Entropy of a five-state model with exclusions on the square lattice

Each site of the infinite square lattice is in one of the states a, b, c, d, e. Nearest neighbours may not form the pairs ae, bb, cc, cd, dd or ee, in either order. All allowed configurations have weight 1. Bound κ = lim Z^(1/N), where Z sums these weights on a rectangle of N sites with free boundaries. The entropy per site is ln κ.

Bounds are rounded outwards (lower ones down, upper ones up). Gaps and percentages come from the printed numbers.

Let λₙ and μₙ be the growth factors of Z per row on an open strip and on a cylinder, with rows of n sites. Building Z column by column instead uses a matrix S that is symmetric, because the weights are mirror symmetric. Rayleigh's principle for S, with half of a strip as trial vector, gives κ^(n−m) ≥ λₙ/λₘ for odd m < n, and tr Sⁿ gives κⁿ ≤ μₙ for even n (Calkin–Wilf).

Each growth factor is the top eigenvalue of a transfer matrix T. Rows equivalent under spatial symmetry or exchanging c with d form one class, as do those joined by a slash, which continue alike. Entry (i, j) sums the weights of all rows of class j that can follow one of class i. Rows that are forbidden, or that nothing can follow, are left out.

Strip of 1, on a, b, c, e: T = [1 1 2 0; 1 0 2 1; 1 1 0 1; 0 1 2 0] has the characteristic factor x⁴ − x³ − 8x² − 3x + 4, so λ₁ ≈ 3.4636.
Strip of 2, on aa, ab, ac, bc, be/ce: T = [1 2 4 4 0; 1 1 4 2 3; 1 2 2 2 3; 1 1 2 2 3; 0 1 2 2 3] maps (38, 36, 33, 29, 25) to (358, 339, 309, 273, 235), so 309/33 ≤ λ₂ ≤ 358/38. Numerically, λ₂ ≈ 9.3976. Closing it changes nothing, so μ₂ = λ₂.
Cylinder of 3, on aaa, aab, aac, abc, bce: T = [1 3 6 12 0; 1 2 6 8 4; 1 3 4 8 4; 1 2 4 6 4; 0 1 2 4 4] maps (44, 39, 37, 31, 18) to (755, 664, 629, 528, 309), so 629/37 ≤ μ₃ ≤ 309/18. Numerically, μ₃ ≈ 17.048.
Cylinder of 4, on aaaa, aaab, aaac, aabc, abab, abac, abcb, abeb, abec, acac/acad, acbc/acbd, acec/aced, bcbc/bcbd, bcbe, bcec/bced, bebe, bece, cece/cede: T = [1 4 8 16 2 8 8 0 0 8 16 0 8 0 0 0 0 0; 1 3 8 12 1 6 4 1 4 8 12 4 4 2 4 0 0 0; 1 4 6 12 2 6 6 1 4 4 8 4 4 2 4 0 0 0; 1 3 6 10 1 4 4 1 4 4 8 4 4 2 4 0 0 0; 1 2 8 8 1 4 4 2 8 8 8 8 4 4 0 1 4 4; 1 3 6 8 1 6 2 2 8 4 4 8 0 2 4 1 4 4; 1 2 6 8 1 2 4 2 4 4 8 4 4 4 4 1 2 0; 0 1 2 4 1 4 4 2 8 4 4 8 4 4 0 1 4 4; 0 1 2 4 1 4 2 2 8 4 4 8 0 2 4 1 4 4; 1 4 4 8 2 4 4 2 8 4 8 8 4 0 8 1 4 4; 1 3 4 8 1 2 4 1 4 4 8 8 4 2 8 0 2 4; 0 1 2 4 1 4 2 2 8 4 8 8 4 0 8 1 4 4; 1 2 4 8 1 0 4 2 0 4 8 8 4 4 8 1 0 4; 0 1 2 4 1 2 4 2 4 0 4 0 4 4 4 1 2 0; 0 1 2 4 0 2 2 0 4 4 8 8 4 2 8 0 2 4; 0 0 0 0 1 4 4 2 8 4 0 8 4 4 0 1 4 4; 0 0 0 0 1 4 2 2 8 4 4 8 0 2 4 1 4 4; 0 0 0 0 1 4 0 2 8 4 8 8 4 0 8 1 4 4] maps (38, 34, 31, 27, 35, 30, 27, 25, 23, 35, 30, 28, 28, 16, 24, 20, 20, 24) to (2364, 2144, 1945, 1708, 2183, 1853, 1677, 1557, 1455, 2150, 1876, 1751, 1727, 1001, 1486, 1233, 1251, 1493), so 2150/35 ≤ μ₄ ≤ 1455/23. Numerically, μ₄ ≈ 62.410.

Each eigenvalue lies between a Rayleigh quotient and the largest ratio (Tv)ᵢ/vᵢ of a positive vector (Collatz–Wielandt), and what follows uses those enclosures unrounded, or the exact values. The table takes the best m, and gives the least gap so far in ln κ over the entropy, Δ ≈ 1.0 per site. The times at n = 3 and 5 include finding μₙ.
n | m | κ ≥ | κ ≤ | gap/Δ | time
2 | 1 | 2.7132 | 3.0656 | 12% | <0.01 s
3 | 1 | 2.7288 | – | 12% | 0.01 s
4 | 3 | 2.7500 | 2.8107 | 2.2% | 0.02 s
5 | 3 | 2.7510 | – | 2.1% | 0.07 s
6 | 5 | 2.7529 | 2.7771 | 0.88% | 0.5 s
7 | 5 | 2.7532 | – | 0.86% | 0.8 s
8 | 7 | 2.7539 | 2.7672 | 0.48% | 16 s

Parity matters here: μ₃^(1/3) = 2.574 is below κ.

Altogether 1.0130 ≤ ln κ ≤ 1.0179. Averaging each interaction independently, like Pauling, gives κ ≈ 5 × (17/25)² = 2.3120, whose logarithm lies 17% of Δ below the lower bound.